One electron in NH₃⁹⁺, with neighbouring nuclei 1.65 bohr apart

Nuclei of charges 7, 1, 1 and 1 are fixed with the last three 1.65 bohr from the first, in a plane at 120°. In atomic units and in the continuum, an electron has h = −∇²/2 − Σ Zₖ/rₖ. Bound its lowest level E.

Final and intermediate bounds are rounded outwards (lower ones down, upper ones up), with their coefficients rounded in the safe direction and distances between nuclei down. Gaps come from the printed bounds.

1. The united atom. With kinetic shares 7/10, 1/10, 1/10, 1/10, h is an average of atoms of charge 10, so E ≥ −10²/2 = −50.

2. A ball around each nucleus. For any vector field F, −∇² ≥ div F − F². Take F outward, of size Z(1 − x²) with x = r/a, in disjoint balls of radius a, and zero outside. In a ball that leaves the potential −W, with W ≤ Z²(1 − x²)²/2 + 2Zx/a + Σ Zₖ/(dₖ − ax), summed over the other nuclei at distances dₖ. That sum is convex, so it lies below its chord. The resulting quartic is convex for x ≥ 0.6, and below that x² − x⁴/2 ≥ 0.82x². Outside the balls the attraction is harmonic, so it peaks on a surface, where it's below W. Hence E ≥ −max W.
Nucleus 1, a = 1.155: the chord runs from 3/1.65 ≤ 1.819 to 3/0.495 ≤ 6.061, so
W ≤ 26.319 + 16.37x − 49x² + 49x⁴/2 ≤ max(26.319 + 16.37²/(4·40.18), 18.189) ≤ 27.99.
Nuclei 2, 3 and 4, a = 0.495: the chord runs from 7/1.65 + 2/2.857 ≤ 4.943 to 7/1.155 + 2/2.362 ≤ 6.908, so
W ≤ 5.443 + 6.006x − x² + x⁴/2 ≤ max(5.443 + 0.6·6.006 − 0.36·0.82, 10.949) ≤ 10.95.
So E ≥ −27.99.

3. A trial state. Put e^(−s) at nucleus 1, with s = 7r. Its kinetic energy is (1/2)·7², and its potential is 7·v(s), with v = 1/s − (1/s + 1)e^(−2s).
Charge 7 at the centre: v = 1.
Charge 3 at distance 1.65: s = 11.55 and v ≥ 0.086580.
So E ≤ (1/2)·7² − 7·(7 + 3·0.086580) ≤ −26.31.

Result: −27.99 ≤ E ≤ −26.31. Relative to the trial state's total binding, 26.31, the gaps are 90.0% (united atom) and 6.4% (balls). The nuclei repel by 21/1.65 + 3/(1.65√3) ≥ 13.77, so the total is at least −14.22, above the −49/2 of separated nuclei.

Second case. Nuclei of charges 7, 1, 1 and 1 are fixed with the last three 2 bohr from the first, in a plane at 120°.

1. The united atom. As in the last case.

2. A ball around each nucleus.
Nucleus 1, a = 1.4: the chord runs from 3/2 = 1.5 to 3/0.6 = 5, so
W ≤ 26 + 13.5x − 49x² + 49x⁴/2 ≤ max(26 + 13.5²/(4·40.18), 15) ≤ 27.14.
Nuclei 2, 3 and 4, a = 0.6: the chord runs from 7/2 + 2/3.464 ≤ 4.078 to 7/1.4 + 2/2.864 ≤ 5.699, so
W ≤ 4.578 + 4.955x − x² + x⁴/2 ≤ max(4.578 + 0.6·4.955 − 0.36·0.82, 9.033) ≤ 9.04.
So E ≥ −27.14.

3. A trial state. Put e^(−s) at nucleus 1, with s = 7r. Its kinetic energy is (1/2)·7², and its potential is 7·v(s), with v = 1/s − (1/s + 1)e^(−2s).
Charge 7 at the centre: v = 1.
Charge 3 at distance 2: s = 14 and v ≥ 0.071428.
So E ≤ (1/2)·7² − 7·(7 + 3·0.071428) ≤ −25.99.

Result: −27.14 ≤ E ≤ −25.99. Relative to the trial state's total binding, 25.99, the gaps are 92.4% (united atom) and 4.4% (balls). The nuclei repel by 21/2 + 3/(2√3) ≥ 11.36, so the total is at least −15.78, above the −49/2 of separated nuclei.

Third case. Nuclei of charges 7, 1, 1 and 1 are fixed with the last three 3 bohr from the first, in a plane at 120°.

1. The united atom. As in the last case.

2. A ball around each nucleus.
Nucleus 1, a = 1.95: the chord runs from 3/3 = 1 to 3/1.05 ≤ 2.858, so
W ≤ 25.5 + 9.038x − 49x² + 49x⁴/2 ≤ max(25.5 + 9.038²/(4·40.18), 10.038) ≤ 26.01.
Nuclei 2, 3 and 4, a = 1.05: the chord runs from 7/3 + 2/5.196 ≤ 2.719 to 7/1.95 + 2/4.146 ≤ 4.073, so
W ≤ 3.219 + 3.259x − x² + x⁴/2 ≤ max(3.219 + 0.6·3.259 − 0.36·0.82, 5.978) ≤ 5.98.
So E ≥ −26.01.

3. A trial state. Put e^(−s) at nucleus 1, with s = 7r. Its kinetic energy is (1/2)·7², and its potential is 7·v(s), with v = 1/s − (1/s + 1)e^(−2s).
Charge 7 at the centre: v = 1.
Charge 3 at distance 3: s = 21 and v ≥ 0.047619.
So E ≤ (1/2)·7² − 7·(7 + 3·0.047619) ≤ −25.49.

Result: −26.01 ≤ E ≤ −25.49. Relative to the trial state's total binding, 25.49, the gaps are 96.2% (united atom) and 2.0% (balls). The nuclei repel by 21/3 + 3/(3√3) ≥ 7.57, so the total is at least −18.44, above the −49/2 of separated nuclei.